Casimir bounds for Cr₇Ni₃ as a polyhedron of 10 triangles and 3 quadrilaterals

Sites 1, 3, 6…10 are Cr³⁺ (s = 3/2); sites 2, 4, 5 are Ni²⁺ (s = 1). H = Σ J Sᵢ·Sⱼ over 21 bonds (model values, cm⁻¹):
J = 20 on 2–4, 2–5, 4–5
J = 12 on 2–3, 2–6, 3–4, 4–10, 5–6, 5–10
J = 8 on 1–2, 1–4, 1–5, 3–7, 3–8, 6–7, 6–9, 7–8, 7–9, 8–9, 8–10, 9–10
Bound E₀, the lowest of its 442,368 energies, by splitting H into solvable pieces.

Bounds, including those in the coupled state's steps, are rounded outwards (lower ones down, upper ones up). Gaps, the slack and its shares come from the printed numbers.

If H is a sum of pieces, E₀ is at least the sum of their lowest eigenvalues. S(A) sums the spins on the sites A, so S(A)² = Σ s(s+1) + 2Σ Sᵢ·Sⱼ. Two such spins of sizes a and b, coupled to c (written a ⊗ b → c), have S(A)·S(B) = [c(c+1) − a(a+1) − b(b+1)]/2. Images are under the 6 symmetries generated by (3 6)(4 5)(8 9) and (2 4)(6 10)(7 8).

Minimizing each bond, E₀ ≥ −3×8×1×(3/2 + 1) − 6×12×1×(3/2 + 1) − 3×20×1×(1 + 1) − 9×8×(3/2)×(3/2 + 1) = −630. That would need S₇·S(3,6,8,9) = −4×3.75 = −15, below its minimum −10.5.

A star is a site with some of its neighbours. A linear program shares the couplings among stars:
  8 S₂·S(1,3,4,5,6) ≥ −8×1×(13/2 + 1) = −60; likewise S₄·S(1,2,3,5,10) and S₅·S(1,2,4,6,10)
  4 S₃·S(2,4,7,8) ≥ −4×(3/2)×(5 + 1) = −36; likewise S₆·S(2,5,7,9) and S₁₀·S(4,5,8,9)
  4 S₇·S(3,6,8,9) ≥ −4×(3/2)×(6 + 1) = −42; likewise S₈·S(3,7,9,10) and S₉·S(6,7,8,10)
  2 S₂·S(4,5) ≥ −2×1×(2 + 1) = −6; likewise S₄·S(2,5) and S₅·S(2,4)
Pairs in several pieces get their full J: 8 + 4 = 12 on 2–3; 2×8 + 2×2 = 20 on 2–4; 2×4 = 8 on 3–7, 7–8 (and pairs equivalent by symmetry). So E₀ ≥ −3×60 − 3×36 − 3×42 − 3×6 = −432. No weights do better: ⟨Sᵢ·Sⱼ⟩ = −1.5 on 1–2, 1–4, 1–5, 2–3, 2–4, 2–5, 2–6, 3–4, 4–5, 4–10, 5–6, 5–10; −3 on 3–7, 3–8, 6–7, 6–9, 8–10, 9–10; −2.25 on 7–8, 7–9, 8–9 obeys all such inequalities at this energy. But it makes S(1,2,4,5)² = 9.75 + 2×(−6×1.5) = −8.25, below its minimum 0.75.

Adding triangles and tetrahedra:
  4 S(1,2,4,5)² ≥ 4×(1/2)×(3/2) = 3
  6 S(2,3,4)² ≥ 6×(1/2)×(3/2) = 4.5; likewise S(2,5,6)² and S(4,5,10)²
  4 S(3,7,8)² ≥ 4×(1/2)×(3/2) = 3; likewise S(6,7,9)² and S(8,9,10)²
Pairs in several pieces get their full J: 12 + 8 = 20 on 2–4 (and pairs equivalent by symmetry). Subtract the squares' s(s+1) terms, 58×3.75 + 48×2 = 313.5. So E₀ ≥ 3 + 3×4.5 + 3×3 − 313.5 = −288. Bicliques such as S(2,4)·S(1,3,5) gain nothing.

S(A)², S(B)² and S(A)·S(B) commute, so mixed pieces are solvable too, bonded or not:
  (17/5) S₂·S(1,3,4,5,6,8,9) + (2/5) S(1,3,4,5,6,8,9)² is least at 1 ⊗ 7/2 → 5/2: (17/5)×(−9/2) + (2/5)×(63/4) = −9 [3 images]
  −(8/5) S₁·S(3,6…10) + (47/40) S(3,6…10)² is least at 3/2 ⊗ 1 → 5/2: −(8/5)×(3/2) + (47/40)×2 = −1/20
  3 S(2,4,5)·S(1,3,6,10) + (77/20) S(2,4,5)² + (9/20) S(1,3,6,10)² is least at 2 ⊗ 6 → 4: 3×(−14) + (77/20)×6 + (9/20)×42 = 0
  −(11/4) S₂·S(7,8,9,10) + (7/10) S(7,8,9,10)² is least at 1 ⊗ 1 → 2: −(11/4)×1 + (7/10)×2 = −27/20 [3 images]
  (3/2) S₃·S(2,4,7,8) + (13/40) S(2,4,7,8)² is least at 3/2 ⊗ 3 → 3/2: (3/2)×(−6) + (13/40)×12 = −51/10 [3 images]
  −(16/5) S₃·S(5,6,9,10) + (39/40) S(5,6,9,10)² is least at 3/2 ⊗ 3/2 → 3: −(16/5)×(9/4) + (39/40)×(15/4) = −567/160 [3 images]
  −(21/10) S₇·S(2,4,5,10) + (27/40) S(2,4,5,10)² is least at 3/2 ⊗ 3/2 → 3: −(21/10)×(9/4) + (27/40)×(15/4) = −351/160 [3 images]
  −(9/10) S₁·S(3,6,10) + (1/5) S(3,6,10)² is least at 3/2 ⊗ 5/2 → 4: −(9/10)×(15/4) + (1/5)×(35/4) = −13/8
  −(1/20) S₃·S₉ ≥ −(1/20)×(3/2)×(3/2) = −9/80; likewise S₆·S₈ and S₇·S₁₀
Pairs in several pieces get their full J: 17/5 + 3 + 2×4/5 = 8 on 1–2; 9/10 + 2×4/5 − 9/10 − 8/5 = 0 on 1–3; 2×4/5 − 8/5 = 0 on 1–7; 17/5 + 3 + 39/20 + 3/2 + 27/20 + 4/5 = 12 on 2–3; 77/10 + 2×17/5 + 3×27/20 + 4/5 + 13/20 = 20 on 2–4; 39/20 + 2×4/5 + 2×13/20 − 21/10 − 11/4 = 0 on 2–7; 17/5 + 4/5 + 13/20 − 21/10 − 11/4 = 0 on 2–8; 3 + 27/20 + 2×4/5 − 11/4 − 16/5 = 0 on 2–10; 47/20 + 39/20 + 9/10 + 4/5 + 2/5 − 2×16/5 = 0 on 3–6; 47/20 + 39/20 + 3/2 + 7/5 + 4/5 = 8 on 3–7; 47/20 + 7/5 + 2×4/5 − 1/20 − 21/10 − 16/5 = 0 on 3–9; 47/20 + 3×7/5 + 4/5 + 13/20 = 8 on 7–8 (and pairs equivalent by symmetry). Subtract the squares' s(s+1) terms, (249/10)×2 + (183/5)×(15/4) = 3741/20. So E₀ ≥ −3×9 − 1/20 − 3×27/20 − 3×51/10 − 3×567/160 − 3×351/160 − 13/8 − 3×9/80 − 3741/20 = −2021/8.

Any state's mean energy bounds E₀ from above. A collinear state with 2, 4, 5, 7, 8 down frustrates 2–4, 2–5, 4–5, 6–9, 7–8, 9–10 and gives −12×18 − 3×12 + 3×18 + 3×20 = −138. In a coupled state Sᵢ acts as gᵢS(A) (projection theorem), with g = 1 at first. Joining A to B adds the energy K times the product S(A)·S(B), where K = Σ J gᵢgⱼ over the bonds between them:
  Align S(1,3) to 3: g = 1/2.
  Align S(2,4) to 2: g = 1/2, inner bonds 20×1 = 20.
  Align S(5,9) to 5/2: g = 2/5 for s = 1 and 3/5 for s = 3/2.
  Align S(6,10) to 3: g = 1/2.
  S₇ with S₈, 3/2 ⊗ 3/2 → 2: product (6 − 3.75 − 3.75)/2 = −0.75, K = 8, energy −6; g scales by 1/2 and 1/2.
  S(5,9) with S(6,10), 5/2 ⊗ 3 → 3/2: product (3.75 − 8.75 − 12)/2 = −8.5, K = 2×12×(2/5)×(1/2) + 2×8×(1/2)×(3/5) = 9.6, energy −81.6; g scales by (8.75 − 8.5)/3.75 = 1/15 and 14/15.
  S(1,3) with S(5,6,9,10), 3 ⊗ 3/2 → 9/2: product (24.75 − 12 − 3.75)/2 = 4.5, K = 8×(2/75)×(1/2) = 8/75, energy 0.48; g scales by (12 + 4.5)/24.75 = 2/3 and 1/3.
  S(2,4) with S(7,8), 2 ⊗ 2 → 4: product (20 − 6 − 6)/2 = 4, K = 0, energy 0; g scales by 1/2 and 1/2.
  S(1,3,5,6,9,10) with S(2,4,7,8), 9/2 ⊗ 4 → 1/2: product (0.75 − 24.75 − 20)/2 = −22, K = 4×8×(1/4)×(1/3) + 2×12×(1/4)×(1/3) + 2×20×(2/225)×(1/4) + 2×12×(7/45)×(1/4) + 2×8×(7/45)×(1/4) + 2×8×(1/75)×(1/4) = 1432/225, energy < −140.01.
So E₀ ≤ 20 − 6 − 81.6 + 0.48 − 140.01 = −207.13, with S = 1/2.

method | certified E₀ | relative gap to −229.31
21 bonds | ≥ −630.00 | 175%
+ 148 stars | ≥ −432.00 | 88%
+ 12 triangles and tetrahedra | ≥ −288.00 | 26%
+ 18 bicliques | ≥ −288.00 | 26%
21 pieces as above | ≥ −252.63 | 10%
best mixed pieces found (0.2 s) | ≥ −251.57 | 9.7%
SDP, ⟨O†O⟩ ≥ 0 for O linear in the spins (12 moments, <0.1 s) | ≥ −311.25 | 36%
SDP, O quadratic (216 moments, 0.1 s) | ≥ −241.09 | 5.1%
collinear | ≤ −138.00 | 40%
coupled | ≤ −207.13 | 9.7%
matrix-product state (80 multiplets kept, S = 3/2, 2 s) | ≤ −229.31 | 0

Uncertified ⟨Sᵢ·Sⱼ⟩, averaged over images, in the matrix-product state (coupled state in brackets): −0.74 (−1.20) on 1–2, −1.18 (−1.46) on 2–3, −0.36 (0.30) on 2–4, −1.65 (−1.75) on 3–7, −1.06 (−0.30) on 7–8. The last split's slack, −229.31 + 252.625 = 23.315, divides among its pieces by how far their means in that state (from unrounded correlations) exceed their minima:
piece | mean | minimum | share with images
−3.2 S₃·S(5,6,9,10) + 0.975 S(5,6,9,10)² | −1.8 | −567/160 | 22%
3.4 S₂·S(1,3,4,5,6,8,9) + 0.4 S(1,3,4,5,6,8,9)² | −7.7 | −9 | 17%
−2.1 S₇·S(2,4,5,10) + 0.675 S(2,4,5,10)² | −0.9 | −351/160 | 17%
−2.75 S₂·S(7,8,9,10) + 0.7 S(7,8,9,10)² | −0.39 | −1.35 | 12%
3 S(2,4,5)·S(1,3,6,10) + 3.85 S(2,4,5)² + 0.45 S(1,3,6,10)² | 2.5 | 0 | 11%
1.5 S₃·S(2,4,7,8) + 0.325 S(2,4,7,8)² | −4.43 | −5.1 | 9%
−1.6 S₁·S(3,6…10) + 1.175 S(3,6…10)² | 1.9 | −0.05 | 8%
−0.9 S₁·S(3,6,10) + 0.2 S(3,6,10)² | −0.74 | −1.625 | 4%
−0.05 S₃·S₉ | −0.05 | −0.1125 | 1%
Rounding makes the shares total 101%.